A hexomino in the magnetic field B = 4

■ ■ · ·
■ ■ ■ ■

These unit squares have the origin at the picture's lower left corner. Bound the lowest eigenvalue λ₁ of the continuum (−i∇ − A)², with curl A = B and hard walls.

Bounds, including that on |A|, are rounded outwards (lower ones down, upper ones up). Percentages come from the printed bounds.

The flux is 4×6/2π = 3.82 quanta. Take A = B(−0.8y + 0.8, 0.2x − 0.4).

hull corner | A/B | squared
(0, 0) | (0.8, −0.4) | 0.8
(4, 0) | (0.8, 0.4) | 0.8
(4, 1) | (0, 0.4) | 0.16
(2, 2) | (−0.8, 0) | 0.64
(0, 2) | (−0.8, −0.4) | 0.8

So |A| ≤ 0.895B, and by the triangle inequality no √λₙ moves faster than 0.895 per unit of B. If the bound so carried for level n exceeds Ritz value n − 1, Lehmann–Goerisch restores tight lower bounds below n. Each step thus spends at least one level. At B = 0, where Lehmann–Goerisch starts the chain from Liu's bound on a higher level, 4.6990 ≤ λ₁ ≤ 4.6992. Each row carries one bound to the next field, checks it against the Ritz value below it, and encloses λ₁ there.

at the old B | new B | carried bound | Ritz | λ₁
λ₂₆ ≥ 69.60 | 0.16 | (√69.60 − 0.1432)² ≥ 67.23 | λ₂₅ ≤ 65.89 | 4.700 to 4.701
λ₂₅ ≥ 65.35 | 0.2 | (√65.35 − 0.0358)² ≥ 64.77 | λ₂₄ ≤ 64.07 | 4.701 to 4.702
λ₂₄ ≥ 63.49 | 0.22 | (√63.49 − 0.0179)² ≥ 63.20 | λ₂₃ ≤ 62.04 | 4.702 to 4.703
λ₂₂ ≥ 60.82 | 0.38 | (√60.82 − 0.1432)² ≥ 58.60 | λ₂₁ ≤ 57.70 | 4.708 to 4.709
λ₂₁ ≥ 57.23 | 0.5 | (√57.23 − 0.1074)² ≥ 55.61 | λ₂₀ ≤ 54.66 | 4.715 to 4.716
λ₂₀ ≥ 54.18 | 0.78 | (√54.18 − 0.2506)² ≥ 50.55 | λ₁₉ ≤ 50.02 | 4.739 to 4.740
λ₁₈ ≥ 49.11 | 0.94 | (√49.11 − 0.1432)² ≥ 47.12 | λ₁₇ ≤ 46.68 | 4.758 to 4.759
λ₁₇ ≥ 46.42 | 1.08 | (√46.42 − 0.1253)² ≥ 44.72 | λ₁₆ ≤ 44.45 | 4.776 to 4.778
λ₁₆ ≥ 44.07 | 1.2 | (√44.07 − 0.1074)² ≥ 42.65 | λ₁₅ ≤ 42.48 | 4.795 to 4.796
λ₁₄ ≥ 41.97 | 1.38 | (√41.97 − 0.1611)² ≥ 39.90 | λ₁₃ ≤ 39.53 | 4.825 to 4.827
λ₁₃ ≥ 39.25 | 1.46 | (√39.25 − 0.0716)² ≥ 38.35 | λ₁₂ ≤ 38.04 | 4.841 to 4.842
λ₁₂ ≥ 37.76 | 1.82 | (√37.76 − 0.3222)² ≥ 33.90 | λ₁₁ ≤ 33.68 | 4.919 to 4.920
λ₁₁ ≥ 33.56 | 2.24 | (√33.56 − 0.3759)² ≥ 29.34 | λ₁₀ ≤ 29.07 | 5.031 to 5.032
λ₁₀ ≥ 28.98 | 2.38 | (√28.98 − 0.1253)² ≥ 27.64 | λ₉ ≤ 27.46 | 5.073 to 5.074
λ₉ ≥ 27.33 | 2.52 | (√27.33 − 0.1253)² ≥ 26.03 | λ₈ ≤ 25.82 | 5.118 to 5.119
λ₈ ≥ 25.73 | 2.82 | (√25.73 − 0.2685)² ≥ 23.07 | λ₇ ≤ 22.84 | 5.222 to 5.223
λ₇ ≥ 22.78 | 3.38 | (√22.78 − 0.5012)² ≥ 18.24 | λ₆ ≤ 18.03 | 5.445 to 5.446
λ₆ ≥ 18.01 | 3.54 | (√18.01 − 0.1432)² ≥ 16.81 | λ₅ ≤ 16.61 | 5.515 to 5.517
λ₅ ≥ 16.58 | 3.86 | (√16.58 − 0.2864)² ≥ 14.32 | λ₄ ≤ 14.27 | 5.665 to 5.666
λ₄ ≥ 14.16 | 4 | (√14.16 − 0.1253)² ≥ 13.23 | λ₃ ≤ 11.82 | 5.73438 to 5.73460

After 20 steps with 831 quintic functions (6.7 s), 5.73438 ≤ λ₁ ≤ 5.73460, a width of 0.021% of the magnetic shift, which is about 5.73460 − 4.6990 = 1.0356. Also 9.171 ≤ λ₂ ≤ 9.173 and 11.81 ≤ λ₃ ≤ 11.82. The Landau bound λ₁ ≥ B reaches 70% of λ₁, and the diamagnetic bound, which is the field-free 4.6990, reaches 82%. Uncertified, the field-free state has the position covariance C ≈ [0.160, −0.017; −0.017, 0.133], so its shift B² det C/tr C ≈ 1.15 in the best linear gauge is 1.11 times the true one.